Raising a lower bound a few Pauli strings at a time: 10 electrons in 9 orbitals of cis-dichloroethylene with its C2–C3 bond stretched to 1.55 Å

cis-dichloroethylene (C₂H₂Cl₂, SMILES Cl/C=C\Cl, with its heavy atoms numbered from the left), with its C2–C3 bond stretched from 1.32 to 1.55 Å. Bond lengths in Å: Cl1–C2 1.71; C2–H5 1.08. We keep 10 electrons in 9 localized RHF/6-31G orbitals, and freeze the other 38. Filled in the mean field: 1 = σ(Cl1–C2), 2 = σ(C2–H5), 3 = σ(C2–C3), 4 = p(Cl4), 5 = π(C2–C3). Empty: 6 = π*(C2–C3), 7 = σ*(Cl1–C2), 8 = σ*(C2–C3), 9 = σ*(C2–H5).

We keep only the states in which each of the orbital pairs (1, 7), (2, 9), (3, 8) and (5, 6) holds one up and one down electron. Orbital 4 stays full. Each electron is then a qubit, which is 0 in the first orbital of its pair and 1 in the second. Qubits 1, 2, 3 and 4 are the pairs' up electrons, and 5, 6, 7 and 8 their down electrons. Leaving out states can only raise the energy, so a lower bound for these qubits is not one for the whole active space. In Pauli strings, with rounded coefficients in millihartree and without its constant or any very small terms, H is defined as the average of this sum and its image under the exchange of qubits 1 ↔ 5, 2 ↔ 6, 3 ↔ 7 and 4 ↔ 8:
−44 X1 − 790 Z1 + 16 X2 − 907 Z2 + 17 X3 − 895 Z3 + 3 X4 − 245 Z4 − 63 X1X2 + 2 Y1Y2 − 6 Z1X2 − 61 X1X3 + 4 X1Z3 + 3 Y1Y3 − 5 Z1X3 − 57 X1X4 + 2 Y1Y4 − 5 Z1X4 + 138 X1X5 + 31 X1Z5 + 16 Z1Z5 − 86 X1X6 − 2 X1Z6 − 16 Z1X6 − 84 X1X7 + 6 X1Z7 − 14 Z1X7 + 2 Z1Z7 − 84 X1X8 + 4 X1Z8 − 6 Z1X8 + 2 Z1Z8 + 58 X2X3 − 4 X2Z3 − 2 Y2Y3 + 2 Z2X3 + 47 X2X4 − 5 X2Z4 + 156 X2X6 + 33 X2Z6 + 15 Z2Z6 + 78 X2X7 − 8 X2Z7 + 79 X2X8 − 10 X2Z8 + 9 Z2X8 + 160 X3X4 − 17 Y3Y4 − 11 Z3Z4 + 153 X3X7 + 12 Z3Z7 + 227 X3X8 + 10 Z3Z8 + 143 X4X8 + 5 Z4Z8

E₀ is the lowest eigenvalue of this H. Its energy is linear in the moments, the expectation values of Pauli strings. As H is real, we can take the state to be real, so that strings with an odd number of Y's have moment zero. We also average the state over the exchange, so that a string and its image have the same moment. Minimizing ⟨H⟩ over all values of the moments that meet a chosen set of necessary conditions is a semidefinite program, and gives a lower bound (the moment or sum-of-squares hierarchy, or bootstrap).

The conditions that we impose are:
- Box bounds: every moment is within ±1.
- The square O†O has ⟨O†O⟩ ≥ 0 for every real combination O of the operators in a chosen basis, so that their moment matrix ⟨A†B⟩ is positive semidefinite. The basis can hold 1 and any string on one or two qubits, times i if it has an odd number of Y's. Products follow from X² = Y² = Z² = 1, XY = iZ, YZ = iX and ZX = iY. A moment enters the program when it first appears in H or in a condition, so a larger basis can bring new unknowns. So we test a candidate on the known part of its matrix, leaving out the operators whose products with it are new moments.

This H is small enough to diagonalize, so we do that first. To make a trial state, we take the main kets of the exact lowest state, and optimize and round their amplitudes. This trial state, which we don't normalize, gives an upper bound. Its kets give the qubits in order, with Z = 1 on 0 and Z = −1 on 1.
ψ = 100|00000000⟩ − 23|00010001⟩ − 8|10001000⟩ − 8|01000100⟩ − 7|00100010⟩ − 7|00010010⟩ − 7|00100001⟩ − 3|00110000⟩ + 3|00011000⟩ + 3|10000001⟩ − 3|00000011⟩ + 3|00110011⟩ + 2|01001000⟩ + 2|00101000⟩ + 2|10000100⟩ − 2|00100100⟩ − 2|00010100⟩ + 2|10000010⟩ − 2|01000010⟩ − 2|01000001⟩ + 2|10011001⟩ + 2|01010101⟩ + |11000000⟩ + |00001100⟩ + |11001100⟩ + |10101010⟩ + |10011010⟩ + |01100110⟩ + |01010110⟩ + |10101001⟩ − |00111001⟩ + |01100101⟩
Its energy is U ≈ −2884.333, and its correlation energy, counted from its first ket, is 98. By the gap we mean U minus the lower bound, and by a gain or loss a rise or fall of the lower bound. We also use E₀ to judge our progress and decide when to stop.

We start with these operators in the basis:
Basis: 1
The bound is then −4860.

At each step we look for single operators or small groups that would rule out the current minimizer, and shortlist them, mainly by cheap estimates that use ψ. We try each candidate by solving again, and keep the one that raises the bound most per operator. Those that we show or work through are picked afterwards: the winner, and a sample that favours large gains and violations. Choices are made before rounding, and ties or very near ties are broken arbitrarily. Gains, losses and computed bounds follow from the rounded gaps, so a very small gain or loss shows as zero. Moments, matrix entries, weights and other diagnostics are each rounded from unrounded values, so they can disagree in the last digits, or show as zero when small. Numbers are computed in floating point unless they are called proved. Proved bounds are rounded outwards, and the windows between them come from the printed numbers, as do percentages. By the minimizer we mean the optimal moments, taken near their analytic centre if they aren't unique.

The dual solution is a certificate: it writes ⟨H⟩ as the bound plus nonnegative terms, such as weighted squares. A term's slack is its value in ψ, so the slacks add up to the gap and show where the bound, or ψ, falls short. In a tight certificate, an operator's square can therefore have a large weight only if the operator nearly annihilates ψ. A certificate's split into squares isn't unique, so squares that we quote in different places can come from different splits.

Step 1. The gap is 1976. We try 12 candidates, and show 6.
(a) The minimizer has ⟨X3X4⟩ = −1 (−0.02 in ψ; coefficient 160 in ⟨H⟩, counting every term with this moment), ⟨X3X8⟩ = −1 (−0.12 in ψ; coefficient 227 in ⟨H⟩) and ⟨X3X7⟩ = −1 (−0.14 in ψ; coefficient 153 in ⟨H⟩). For O = X3X4 + X4X7 + 1,
⟨O†O⟩ = 3 + 2⟨X3X7⟩ + 2⟨X3X4⟩ + 2⟨X3X8⟩ = 3.00 − 2.00 − 2.00 − 2.00 = −3.00, against 2.5 in ψ.
Adding X3X4 and X4X7 would constrain ⟨X3X8⟩, ⟨X3X4⟩ and ⟨X3X7⟩, whose box-bound terms have slack 200 + 158 + 132 = 490. They gain 259, though neither helps alone.
(b) The minimizer has ⟨X1⟩ = 1 (0.00 in ψ; coefficient −44 in ⟨H⟩), ⟨X1X3⟩ = 1 (−0.01 in ψ; coefficient −61 in ⟨H⟩), ⟨X3⟩ = −1 (0.00 in ψ; coefficient 17 in ⟨H⟩), ⟨X1X5⟩ = −1 and ⟨X1X7⟩ = 1. For O = X1 + X1X3 − X1X5 − 1,
⟨O†O⟩ = 4 + 2⟨X3⟩ − 4⟨X1⟩ − 2⟨X1X7⟩ − 2⟨X1X3⟩ + 2⟨X1X5⟩ = 4.00 − 2.00 − 4.00 − 2.00 − 2.00 − 2.00 = −8.00, against 3.6 in ψ.
Adding X1, X1X3 and X1X5 would constrain ⟨X1X5⟩, ⟨X1X7⟩, ⟨X1X3⟩, ⟨X1⟩ and ⟨X3⟩, whose box-bound terms have slack 116 + 81 + 62 + 44 + 17 = 320. They gain 174, though none of them helps alone.
Gains from other candidates: X1, X1X3 and X1X6 → 151; Z3, X2Z3 and Z3Z5 → 36; Z7, Z1Z7 and X5Z7 → 74; X4X6 and X6X8 → 94.
We keep X3X4 and X4X7. The new certificate has X3X4 in the square of X4X7 + 0.7 X3X4 + 1.05, with weight 109, and its cross terms with X3X4 supply all of the coefficient 153 of ⟨X3X7⟩ in ⟨H⟩.

Step 2. The gap is 1717. We try 29 candidates, and show 12.
(a) The minimizer has ⟨X2X3⟩ = −1 (0.01 in ψ; coefficient 58 in ⟨H⟩), ⟨X2X8⟩ = −1 (−0.04 in ψ; coefficient 79 in ⟨H⟩) and ⟨X3X8⟩ = −0.76 (−0.12 in ψ; coefficient 227 in ⟨H⟩). For O = X4X6 + 0.9 X4X7 + 0.9,
⟨O†O⟩ = 2.62 + 1.8⟨X2X3⟩ + 1.8⟨X2X8⟩ + 1.62⟨X3X8⟩ = 2.62 − 1.80 − 1.80 − 1.23 = −2.21, against 2.4 in ψ.
Adding X4X6 would constrain ⟨X2X8⟩, ⟨X2X7⟩ and ⟨X2X3⟩, whose box-bound terms have slack 76 + 75 + 59 = 210. It gains 165.
(b) The minimizer has ⟨X1X2⟩ = 1 (0.01 in ψ; coefficient −63 in ⟨H⟩), ⟨X1X3⟩ = 1 (−0.01 in ψ; coefficient −61 in ⟨H⟩) and ⟨X1X8⟩ = 1. For O = X4X5 − X4X6 − 0.9 X4X7 − 0.9,
⟨O†O⟩ = 3.62 − 2⟨X1X2⟩ − 1.8⟨X1X3⟩ − 1.8⟨X1X8⟩ + 1.8⟨X2X3⟩ + 1.8⟨X2X8⟩ + 1.62⟨X3X8⟩ = 3.62 (diagonal) − 10.43 (cross terms) = −6.81, against 3.3 in ψ.
Adding X4X5 and X4X6 would constrain ⟨X1X7⟩, ⟨X1X8⟩, ⟨X2X8⟩, ⟨X2X7⟩ and 3 more, whose box-bound terms have slack 81 + 79 + 76 + 75 + 182 = 493. They gain 420, and separately they gain 173 and 165.
Gains from other candidates: X1X3 → 42; X1X4 → 154; X1X4, X4X5 and X4X6 → 535; X2X4, X4X5 and X4X6 → 517; X2X7 → 68; X3X6 → 50; X4X5 → 173; X4X5, X4X6 and X4X8 → 588; iX4Y7 → 118; X7X8 → 49.
We keep X4X5 and X4X6. The new certificate has X4X5 in the square of X3X4 − 0.81 X4X5 + 0.73 X4X7 + 1 + …, with weight 52, and its cross terms with X4X5 supply all of the coefficient −61 of ⟨X1X3⟩ in ⟨H⟩.

Step 3. The gap is 1297. We try 29 candidates, and show 10.
Terms with most slack, taking at most one from each block: the square of X4X7 + 0.73 X3X4 − 0.4 X4X5 + 0.96 + … with weight 116 has 256; 156(1 + ⟨X2X6⟩) has 131; 138(1 + ⟨X1X5⟩) has 116.
(a) The minimizer has ⟨X2X4⟩ = −1 (0.02 in ψ; coefficient 47 in ⟨H⟩), ⟨X2X8⟩ = −0.96 (−0.04 in ψ; coefficient 79 in ⟨H⟩) and ⟨X4X8⟩ = −1 (−0.42 in ψ; coefficient 143 in ⟨H⟩). For O = X4X6 + X4X8 + 1,
⟨O†O⟩ = 3 + 2⟨X2X4⟩ + 2⟨X2X8⟩ + 2⟨X4X8⟩ = 3.00 − 2.00 − 1.92 − 2.00 = −2.92, against 2.1 in ψ.
Adding X4X8 would constrain ⟨X4X8⟩, ⟨X1X4⟩ and ⟨X2X4⟩, whose box-bound terms have slack 82 + 58 + 48 = 188. It gains 168.
(b) The minimizer has ⟨Z1X4⟩ = 1 (0.00 in ψ; coefficient −5 in ⟨H⟩) and ⟨Z1X6⟩ = 1 (0.00 in ψ; coefficient −16 in ⟨H⟩). For O = Z1X4 − X4X6 − 1,
⟨O†O⟩ = 3 − 2⟨Z1X6⟩ − 2⟨Z1X4⟩ + 2⟨X2X8⟩ = 3.00 − 2.00 − 2.00 − 1.92 = −2.92, against 2.9 in ψ.
Adding Z1X4 would constrain ⟨X1Z5⟩, ⟨Z1X6⟩, ⟨Z1X7⟩, ⟨Z1X3⟩ and ⟨Z1X4⟩, whose box-bound terms have slack 31 + 16 + 14 + 5 + 5 = 71. It gains 25.
Gains from other candidates: X4 → 48; Z7 → 70; X2X4 → 97; X2X5 → 12; Y3Y4 → 16; Z3Z4 → 15; X4Z5 → 25; iX4Y7 → 141.
We keep X4X8.

In tables, O combines the new operators, and perhaps some already in the basis, so that its square has a negative average at the minimizer.

Step 4. The gap is 1129. We try 29 candidates, and show 8.
The off-diagonal moments that lower the minimizer's energy most, relative to ψ, are ⟨X3X8⟩ = −1.00 (−0.12 in ψ; coefficient 227 in ⟨H⟩), ⟨X3X7⟩ = −1.00 (−0.14 in ψ; coefficient 153 in ⟨H⟩), ⟨X2X6⟩ = −1 (−0.16 in ψ; coefficient 156 in ⟨H⟩) and ⟨X1X5⟩ = −1 (−0.16 in ψ; coefficient 138 in ⟨H⟩).
add | O | ⟨O†O⟩ | in ψ | gain
Z1, iY1X6 | Z1 − 0.7 iY1X6 − 0.7 | −0.82 | 0.56 | 81
X4 | X4 + X3X4 + X4X7 | −3.0 | 2.7 | 47
X8 | X8 + X4X8 + 1 | −3.0 | 2.2 | 3
Z1X4 | Z1X4 − X3X4 − X4X7 | −3.0 | 2.7 | 42
X1X6, iX1Y6 | X1X6 + 0.7 iX1Y6 − 0.7 | −0.82 | 0.55 | 82
iY3X4 | X3X4 + 0.7 iY3X4 − 0.7 | −0.82 | 0.63 | 193
iX4Y7 | X4X7 + 0.7 iX4Y7 − 0.7 X4X8 | −0.82 | 0.63 | 170
iY4X8 | X4X8 + 0.7 iY4X8 + 0.7 | −0.82 | 0.15 | 71
We keep iY3X4. To see why iY3X4 and X3X4 go together, note that iY3X4|00000000⟩ = −X3X4|00000000⟩. So this ket of ψ is annihilated by iY3X4 + X3X4. Its square averages to 0.047 in ψ, against 1.0 for iY3X4 alone. The new certificate has iY3X4 in the square of X3X4 + 0.99 iY3X4 + 0.17 X4X7 + 0.17 X4X8 + …, with weight 452.

Step 5. The gap is 936. We try 29 candidates, and show 11.
(a) The minimizer has ⟨Y3Y4⟩ = 1 (0.10 in ψ; coefficient −17 in ⟨H⟩) and ⟨X4X8⟩ = −1 (−0.42 in ψ; coefficient 143 in ⟨H⟩). For O = X4X8 − Y7Y8 + 1.4,
⟨O†O⟩ = 3.96 + 2.8⟨X4X8⟩ − 2.8⟨Y3Y4⟩ = 3.96 − 2.80 − 2.80 = −1.64, against 2.5 in ψ.
Adding Y7Y8 would bring in the new moments ⟨X1Y3Y4X8⟩, ⟨X2Y3Y4X8⟩ and ⟨Y3Y4X7X8⟩, and constrain ⟨Y3Y4⟩, whose box-bound term has slack 15. It gains 15.
(b) The minimizer has ⟨Z1X4⟩ = 1 (0.00 in ψ; coefficient −5 in ⟨H⟩) and ⟨Z1X8⟩ = 1 (0.00 in ψ; coefficient −6 in ⟨H⟩). For O = Z1X4 − X4X8 − 1,
⟨O†O⟩ = 3 − 2⟨Z1X8⟩ − 2⟨Z1X4⟩ + 2⟨X4X8⟩ = 3.00 − 2.00 − 2.00 − 2.00 = −3.00, against 2.2 in ψ.
Adding Z1X4 would constrain ⟨X1Z5⟩, ⟨Z1X6⟩, ⟨Z1X7⟩, ⟨Z1X8⟩ and 2 more, whose box-bound terms have slack 31 + 16 + 14 + 6 + 10 = 77. It gains 59.
Gains from other candidates: X1 and X1Z5 → 64; X4 → 52; Z4 → 121; X8 → 3; Z8 → 65; X2X4 → 74; iX4Y5 → 34; X4Z5 → 35; iY4X8 → 65.
We keep Z4. Note that Z4|00000000⟩ = |00000000⟩. So this ket of ψ is annihilated by Z4 − 1. Its square averages to 0.23 in ψ, against 1.0 for Z4 alone. The new certificate has Z4 in the square of Z4 − 0.53 X4X8 + 0.08 iY3X4 − 1.11 + …, with weight 110, and its cross terms with Z4 supply all of the coefficient −17 of ⟨Y3Y4⟩ in ⟨H⟩.

Step 6. The gap is 815. We try 29 candidates, and show 11.
(a) The minimizer has ⟨X1⟩ = 1 (0.00 in ψ; coefficient −44 in ⟨H⟩), ⟨X4⟩ = −1 (0.00 in ψ; coefficient 3 in ⟨H⟩) and ⟨X1X4⟩ = 0.97 (−0.02 in ψ; coefficient −57 in ⟨H⟩). For O = X4 − X4X5 + X4X8,
⟨O†O⟩ = 3 − 2⟨X1⟩ + 2⟨X4⟩ − 2⟨X1X4⟩ = 3.00 − 2.00 − 2.00 − 1.94 = −2.94, against 3.0 in ψ.
Adding X4 would constrain ⟨X1⟩, ⟨X3⟩, ⟨X2⟩ and ⟨X4⟩, whose box-bound terms have slack 44 + 17 + 16 + 3 = 80. It gains 55.
(b) The minimizer has ⟨X1X6⟩ = 1 (0.03 in ψ; coefficient −86 in ⟨H⟩), ⟨X1X5⟩ = −1 (−0.16 in ψ; coefficient 138 in ⟨H⟩) and ⟨X1X2⟩ = 0.77 (0.01 in ψ; coefficient −63 in ⟨H⟩). For O = X1X4 + 0.9 X4X5 − 0.9 X4X6,
⟨O†O⟩ = 2.62 + 1.8⟨X1X5⟩ − 1.8⟨X1X6⟩ − 1.62⟨X1X2⟩ = 2.62 − 1.80 − 1.80 − 1.25 = −2.23, against 2.3 in ψ.
Adding X1X4 would constrain ⟨X1X5⟩ and ⟨X1X6⟩, whose box-bound terms have slack 116 + 83 = 199. It gains 108.
Gains from other candidates: Z1 and iY1X5 → 126; Z7 → 19; Z1X4 → 62; X2X4 → 104; X2Z4 → 10; Z2X4 → 7; Z3X4 → 27; X4Z5 → 35; Z4Z7 → 19.
We keep X1X4. The new certificate has X1X4 in the square of X1X4 + 0.65 X4X5 − 0.46 X4X6 − 0.12 + …, with weight 94, and its cross terms with X1X4 supply −22 of the coefficient −57 of ⟨X1X4⟩ in ⟨H⟩.

Step 7. The gap is 707. We try 29 candidates, and show 8.
Terms with most slack: the square of X1X4 + 0.67 X4X5 − 0.49 X4X6 − 0.39 X4X7 + … with weight 92 has 139; 156(1 + ⟨X2X6⟩) has 131.
Off the diagonal, the energy is lowered most by ⟨X2X6⟩ = −1 (−0.16 in ψ; coefficient 156 in ⟨H⟩), ⟨X1X5⟩ = −1 (−0.16 in ψ; coefficient 138 in ⟨H⟩) and ⟨X1X6⟩ = 0.68 (0.03 in ψ; coefficient −86 in ⟨H⟩).
add | O | ⟨O†O⟩ | in ψ | gain
iY1, X1Z5, iY1Z5 | iY1 − X1Z5 − iY1Z5 | −3.0 | 1.1 | 73
X4 | X4 − X1X4 − X4X5 | −3.0 | 2.7 | 76
iY1X4 | iY1X4 − 0.6 Z4 + 0.6 X1X4 + 0.6 iY3X4 | −1.5 | 0.93 | 126
Z1X4 | Z1X4 − 0.8 X4X6 − 0.7 X4X7 − 0.6 | −2.8 | 2.4 | 71
X2Z4 | X2Z4 + 0.9 Z4 − 0.9 | −2.3 | 1.2 | 8
Z3X4 | X1X4 + Z3X4 + X4X5 | −3.0 | 2.7 | 24
iX4Y5 | X4X5 + 0.7 X1X4 + 0.7 iX4Y5 | −0.82 | 0.38 | 98
X4Z5 | X4Z5 − 0.9 X4X6 + 0.7 X1X4 − 0.7 X4X7 | −3.6 | 2.7 | 60
We keep iY1X4. Note that iY1X4|00000000⟩ = −X1X4|00000000⟩. So this ket of ψ is annihilated by iY1X4 + X1X4. Its square averages to 0.033 in ψ, against 1.0 for iY1X4 alone. The new certificate has iY1X4 in the square of X1X4 + iY1X4 + 0.17 X4X5 + 0.004 iY3X4 + …, with weight 397, and its cross terms with iY1X4 supply all of the coefficient 3 of ⟨Y1Y3⟩ in ⟨H⟩.

Step 8. The gap is 581. We try 29 candidates, and show 11.
(a) The minimizer has ⟨Z1X6⟩ = 1 (0.00 in ψ; coefficient −16 in ⟨H⟩), ⟨X1Z5⟩ = −1 (0.00 in ψ; coefficient 31 in ⟨H⟩), ⟨Z1X7⟩ = 1 (0.00 in ψ; coefficient −14 in ⟨H⟩), ⟨X1X2⟩ = 0.79, ⟨X1X3⟩ = 0.01 and ⟨X2X3⟩ = −0.60. For O = Z1X4 − 0.9 X4X6 + 0.7 X4X5 − 0.7 X4X7,
⟨O†O⟩ = 2.79 − 1.8⟨Z1X6⟩ + 1.4⟨X1Z5⟩ − 1.4⟨Z1X7⟩ − 1.26⟨X1X2⟩ + 1.26⟨X2X3⟩ − 0.98⟨X1X3⟩ = 2.79 (diagonal) − 6.36 (cross terms) = −3.57, against 2.8 in ψ.
Adding Z1X4 would constrain ⟨X1⟩, ⟨X1Z5⟩, ⟨Z1X6⟩, ⟨Z1X7⟩ and 3 more, whose box-bound terms have slack 44 + 31 + 16 + 14 + 16 = 121. It gains 96.
(b) The minimizer has ⟨X1⟩ = 1 (0.00 in ψ; coefficient −44 in ⟨H⟩), ⟨X1Z8⟩ = −1 (0.00 in ψ; coefficient 4 in ⟨H⟩) and ⟨Z4⟩ = 0.88. For O = Z4 + X5 − 1,
⟨O†O⟩ = 3 + 2⟨X1Z8⟩ − 2⟨Z4⟩ − 2⟨X1⟩ = 3.00 − 2.00 − 1.76 − 2.00 = −2.76, against 1.2 in ψ.
Adding X5 would bring in 5 new moments, and constrain ⟨X1⟩, ⟨X1Z8⟩ and ⟨X4⟩, whose box-bound terms have slack 44 + 4 + 3 = 51. It gains 11.
Gains from other candidates: iY1 → 7; X4 → 78; Z8 → 10; X2X4 → 54; X2Z4 → 10; Z2X4 → 13; Z4Z5 → 4; X4Z7 → 14; Z4Z8 → 8.
We keep Z1X4.

Step 9. The gap is 485. We try 29 candidates, and show 11.
Terms with most slack: 156(1 + ⟨X2X6⟩) has 131; the square of X4X5 − 0.75 X4X6 + 0.74 Z4 − 0.88 + … with weight 36 has 67.
(a) The minimizer has ⟨X2X6⟩ = −1 (−0.16 in ψ; coefficient 156 in ⟨H⟩) and ⟨Z2⟩ = 1. For O = Z2 + 0.7 iY2X6 − 0.7,
⟨O†O⟩ = 1.98 + 1.4⟨X2X6⟩ − 1.4⟨Z2⟩ = 1.98 − 1.40 − 1.40 = −0.82, against 0.38 in ψ.
Adding Z2 and iY2X6 would bring in 10 new moments, and constrain ⟨X2X6⟩ and ⟨Z2⟩, whose box-bound terms have slack 131 + 14 = 145. They gain 143, though neither helps alone.
(b) The minimizer has ⟨Z1Z7⟩ = −1 (0.96 in ψ), ⟨X1Z3⟩ = −1 (0.00 in ψ; coefficient 4 in ⟨H⟩) and ⟨X1Z5⟩ = −0.97 (0.00 in ψ; coefficient 31 in ⟨H⟩). For O = Z1X4 + X4X5 + X4Z7,
⟨O†O⟩ = 3 + 2⟨X1Z5⟩ + 2⟨Z1Z7⟩ + 2⟨X1Z3⟩ = 3.00 − 1.94 − 2.00 − 2.00 = −2.94, against 4.9 in ψ.
Adding X4Z7 would bring in the new moments ⟨Z3X4⟩, ⟨X3Z7⟩ and ⟨Z3X8⟩, and constrain ⟨X1Z7⟩, ⟨X1Z3⟩, ⟨X2Z3⟩ and ⟨Z1Z7⟩, whose box-bound terms have slack 6 + 4 + 4 + 4 = 18. It gains 15.
Gains from other candidates: X2, X6 and Z8 → 41; Z2 and Z2Z6 → 30; X4 → 61; Z7 → 18; iX4Y5 → 34; X4Z5 → 25; Z4X6 → 19; iX4Y7 → 17; Z4Z7 → 19.
We keep Z2 and iY2X6. Note that Z2|00000000⟩ = |00000000⟩. So this ket of ψ is annihilated by Z2 − 1. Its square averages to 0.031 in ψ, against 1.0 for Z2 alone. The new certificate has Z2 in the square of Z2 + 0.17 iY2X6 − 0.99, with weight 460, and its cross terms with Z2 supply all of the coefficient 156 of ⟨X2X6⟩ in ⟨H⟩.

Step 10. The gap is 342. We try 29 candidates, and show 11.
Terms with most slack: the square of X4X5 − 0.75 X4X6 + 0.74 Z4 − 0.87 + … with weight 36 has 67; 33(1 + ⟨X2Z6⟩) has 33.
(a) The minimizer has ⟨Z2Z6⟩ = −1 (1.00 in ψ) and ⟨Z2⟩ = 0.99. For O = Z2 + Z6 − 1,
⟨O†O⟩ = 3 + 2⟨Z2Z6⟩ − 4⟨Z2⟩ = 3.00 − 2.00 − 3.96 = −2.96, against 1.1 in ψ.
Adding Z6 would bring in 7 new moments, and constrain ⟨Z2Z6⟩, whose box-bound term has slack 30. It gains 29.
(b) The minimizer has ⟨X2⟩ = −1 (0.00 in ψ; coefficient 16 in ⟨H⟩), ⟨X3⟩ = −1 (0.00 in ψ; coefficient 17 in ⟨H⟩) and ⟨X2X3⟩ = −0.80 (0.01 in ψ; coefficient 58 in ⟨H⟩). For O = X4 + 0.9 X4X6 + 0.9 X4X7,
⟨O†O⟩ = 2.62 + 1.8⟨X2⟩ + 1.8⟨X3⟩ + 1.62⟨X2X3⟩ = 2.62 − 1.80 − 1.80 − 1.30 = −2.28, against 2.6 in ψ.
Adding X4 would bring in the new moment ⟨Z2X4⟩, and constrain ⟨X3⟩, ⟨X2⟩ and ⟨X4⟩, whose box-bound terms have slack 17 + 16 + 3 = 36. It gains 60.
Gains from other candidates: X2, X6 and Z7 → 89; X2X4 → 36; Z2X4 → 14; X2Z6 → 32; iY2Z6 → 32; Z2X6 → 13; Z2Z6 → 30; Z4X6 → 19; Z4Z7 → 19.
We keep X4. Note that X4|00000000⟩ = Z1X4|00000000⟩. So this ket of ψ is annihilated by X4 − Z1X4. Its square averages to 0.033 in ψ, against 1.0 for X4 alone. The new certificate has X4 in the square of X1X4 + 0.99 iY1X4 − 0.57 X4 + 0.56 Z1X4 − 0.08 X4X7 − 0.022 X3X4 + …, with weight 152, and its cross terms with X4 supply all of the coefficient 17 of ⟨X3⟩ in ⟨H⟩.

Step 11. The gap is 281.8. We try 29 candidates, and show 6.
Off the diagonal, the energy is lowered most by ⟨X1X2⟩ = 0.79 (0.01 in ψ; coefficient −63 in ⟨H⟩), ⟨X2X3⟩ = −0.60 (0.01 in ψ; coefficient 58 in ⟨H⟩) and ⟨X2Z6⟩ = −1 (0.00 in ψ; coefficient 33 in ⟨H⟩).
add | O | ⟨O†O⟩ | in ψ | gain
X2X4 | Z1X4 − 0.7 X4 − 0.7 X2X4 | −0.81 | 0.60 | 50.9
Z2X4 | Z2X4 − 0.9 X4X5 + 0.9 X4X6 | −2.3 | 2.6 | 29.1
iY2Z6 | Z2 + 0.7 iY2Z6 − 0.7 | −0.80 | 0.60 | 32.4
Z3X4 | Z3X4 + 0.9 X4X5 − 0.9 X4X6 | −2.3 | 2.6 | 16.7
iX4Y6 | X4X6 + 0.8 iX4Y6 − 0.6 X4X5 | −0.53 | 0.41 | 40.5
X4Z7 | X4 − Z1X4 − X4Z7 | −3.0 | 1.0 | 17.8
We keep X2X4.

Step 12. The gap is 230.9. We try 29 candidates, and show 8.
Terms with most slack: 33(1 + ⟨X2Z6⟩) has 33; 16(1 + ⟨Z1Z5⟩) has 32.
add | O | ⟨O†O⟩ | in ψ | gain
Z6 | Z2 + Z6 − 1 | −2.9 | 1.1 | 38.1
X8 | Z2 + 0.7 X8 − 0.7 | −0.70 | 0.60 | 8.1
Z8 | Z4 + Z8 − 1 | −2.5 | 1.4 | 9.3
Z2X4 | Z2X4 − 0.9 X4 + 0.9 X4X6 | −2.0 | 0.85 | 41.5
Z2Z6 | Z2 − Z2Z6 − 1 | −2.9 | 1.1 | 31.8
X4Z7 | X4 − Z1X4 − X4Z7 | −2.9 | 1.0 | 18.2
Z4Z7 | Z4 − Z4Z7 − 1 | −2.7 | 1.0 | 18.3
X4Z8 | X4 − Z1X4 − X4Z8 | −2.7 | 1.0 | 12.7
We keep Z2X4.

Step 13. The gap is 189.4. We try 29 candidates, and show 7.
Off the diagonal, the energy is lowered most by ⟨X2X8⟩ = −0.18 (−0.04 in ψ; coefficient 79 in ⟨H⟩), ⟨X2Z6⟩ = −0.32 (0.00 in ψ; coefficient 33 in ⟨H⟩), ⟨X2Z8⟩ = 1 (0.00 in ψ; coefficient −10 in ⟨H⟩) and ⟨X2Z7⟩ = 1 (0.00 in ψ; coefficient −8 in ⟨H⟩).
add | O | ⟨O†O⟩ | in ψ | gain
iY4, Z3X4, X4Z7 | X4Z7 − 0.8 X2X4 − 0.8 X4X6 − 0.7 iY4 + 0.7 Z3X4 | −6.5 | 6.5 | 85.2
X6, Z7 | Z4 − X6 + Z7 | −3.0 | 4.8 | 32.2
Z8 | Z4 + Z8 − 1 | −2.5 | 1.4 | 9.2
X4Z5 | X4 − Z1X4 − X4Z5 | −2.9 | 1.1 | 31.7
X4Z6 | X4 − Z2X4 − X4Z6 | −2.9 | 1.1 | 30.3
X4Z7 | X4 − Z1X4 − X4Z7 | −2.9 | 1.0 | 25.7
X4Z8 | X4 − Z1X4 − X4Z8 | −2.7 | 1.0 | 19.5
We keep X4Z5.

Step 14. The gap is 157.7. We try 29 candidates, and show 7.
add | O | ⟨O†O⟩ | in ψ | gain
Z3, X6, Z7 | Z3 + Z7 − 0.8 X6 − 0.8 | −5.2 | 2.1 | 65.3
Z2Z6 | Z2 − Z2Z6 − 1 | −2.9 | 1.1 | 31.6
iY2Z8 | iY2Z8 − 0.8 Z2 − 0.8 iY2X6 | −1.2 | 2.1 | 12.1
Z3X4 | X4 − Z3X4 − X4Z5 | −2.9 | 1.0 | 25.5
Z3X4, X4Z7, X4Z8 | Z3X4 − 0.8 X2X4 − 0.8 X4X6 + 0.7 X4Z7 + 0.7 X4Z8 | −6.5 | 6.5 | 87.4
X4Z7 | X4 − Z1X4 − X4Z7 | −2.9 | 1.0 | 25.7
X4Z8 | X4 − Z1X4 − X4Z8 | −2.7 | 1.0 | 19.6
We keep Z2Z6.

Steps 15 to 19, showing only what we keep:
step | gap | add | O | ⟨O†O⟩ | in ψ | gain
15 | 126.1 | iY4, Z3X4, X4Z7 | X4Z7 − 0.8 X2X4 − 0.8 X4X6 − 0.7 iY4 + 0.7 Z3X4 | −6.5 | 6.5 | 89.2
16 | 36.9 | iY2X4 | iY2X4 + 0.6 iY1X4 + 0.6 X2X4 − 0.6 iY3X4 | −1.5 | 0.86 | 13.7
17 | 23.22 | X4Z8 | X4 + iY4 − X4Z8 | −2.5 | 1.4 | 10.36
18 | 12.86 | Z8 | Z4 + Z8 − 0.8 X4X8 − 1.9 | −0.78 | 0.17 | 3.69
19 | 9.17 | X4Z6 | X1X4 + X4Z6 + 0.9 iY1X4 − 0.9 Z2X4 | −0.21 | 0.058 | 1.85

With 24 operators added, the bound is −2891.65 and the gap is 7.32. We stop here to keep the program small.

To see which of the first 18 choices still matter, we take each out of the final basis in turn:
operators | gain when added | loss if removed now
X3X4, X4X7 | 259 | 809
X4X5, X4X6 | 420 | 228.7
X4X8 | 168 | 187.2
iY3X4 | 193 | 169.4
Z4 | 121 | 25.7
X1X4 | 108 | 181.8
iY1X4 | 126 | 134.3
Z1X4 | 96 | 31.2
Z2, iY2X6 | 143 | 0.87
X4 | 60 | 68.0
X2X4 | 50.9 | 55.4
Z2X4 | 41.5 | 0.50
X4Z5 | 31.7 | 33.3
Z2Z6 | 31.6 | 0.87
iY4, Z3X4, X4Z7 | 89.2 | 69.4
iY2X4 | 13.7 | 16.24
X4Z8 | 10.36 | 4.31
Z8 | 3.69 | 3.63

A cheaper search takes the candidate with the highest score per operator at each step, without trying the others. Let −v be the lowest eigenvalue that the candidate's block would have at the minimizer, and s the average in ψ of that eigenvector's square. From the same start, each score picks up to 13 operators, and stops sooner if it finds no candidate that fits. These are its picks, and the gap after each:
By the violation v: X1, X2 and X3 → 1837; X4 → 1722; X5 → 1404; Z1 → 1355; X7 → 1062; Z7 → 1038; Z6 → 1002; X6 → 878; Z8 → 855; Z3 → 811; Z5 → 773.
By the relative violation v/(v + s): Z1 and Z7 → 1972; Z8 → 1968; iX4Y8 → 1862; X1 → 1809; X1Z5 → 1777; X1Z3 → 1773; X1Z6 → 1771; X1X2 → 1671; X1Z7 → 1631; X1Z2 → 1583; iY1 → 1544; Z3 → 1525.
By their product v²/(v + s): Z3, X2Z3 and Z3Z5 → 1940; X1Z3 → 1870; Z3X4, Z3X7 and Z3X8 → 1194; iY3 → 973; Z3Z6 → 933; Z3Z4 → 919; Z3X6 → 839; Z3Z7 → 788; Z3Z8 → 774.
The search above left 281.8 after 13 operators.

The sum-of-squares certificate for the conditions that we chose, rounded to rational numbers and verified in exact arithmetic, proves E₀ ≥ −2891.66. These are some of its main squares:
weight | operator | slack
428 | X2X4 + 0.98 iY2X4 + 0.17 X4X6 + 0.07 X4X8 + … | 0.8
427 | X3X4 + 0.97 iY3X4 + 0.2 X4X8 + 0.18 X4X7 + … | 1.6
365 | X1X4 + 0.98 iY1X4 + 0.18 X4X5 − 0.09 X4 + … | 0.8
92 | Z4 − 0.52 X4X8 − 0.15 X4X7 − 1.19 + … | 1.1
64 | X4 − 0.37 X4Z7 − 0.28 X4Z5 − 0.23 Z1X4 + … | 1.3
33 | Z2 − 0.53 Z2Z6 + 0.16 iY2X6 − 0.45 + … | 0.1

With the trial state, we have proved −2891.66 ≤ E₀ ≤ −2884.33, a window of 7.33, or 7.5% of ψ's correlation energy. Our earlier diagonalization gave E₀ ≈ −2886.34, so the lower bound is off by 5.32 and the upper by 2.01.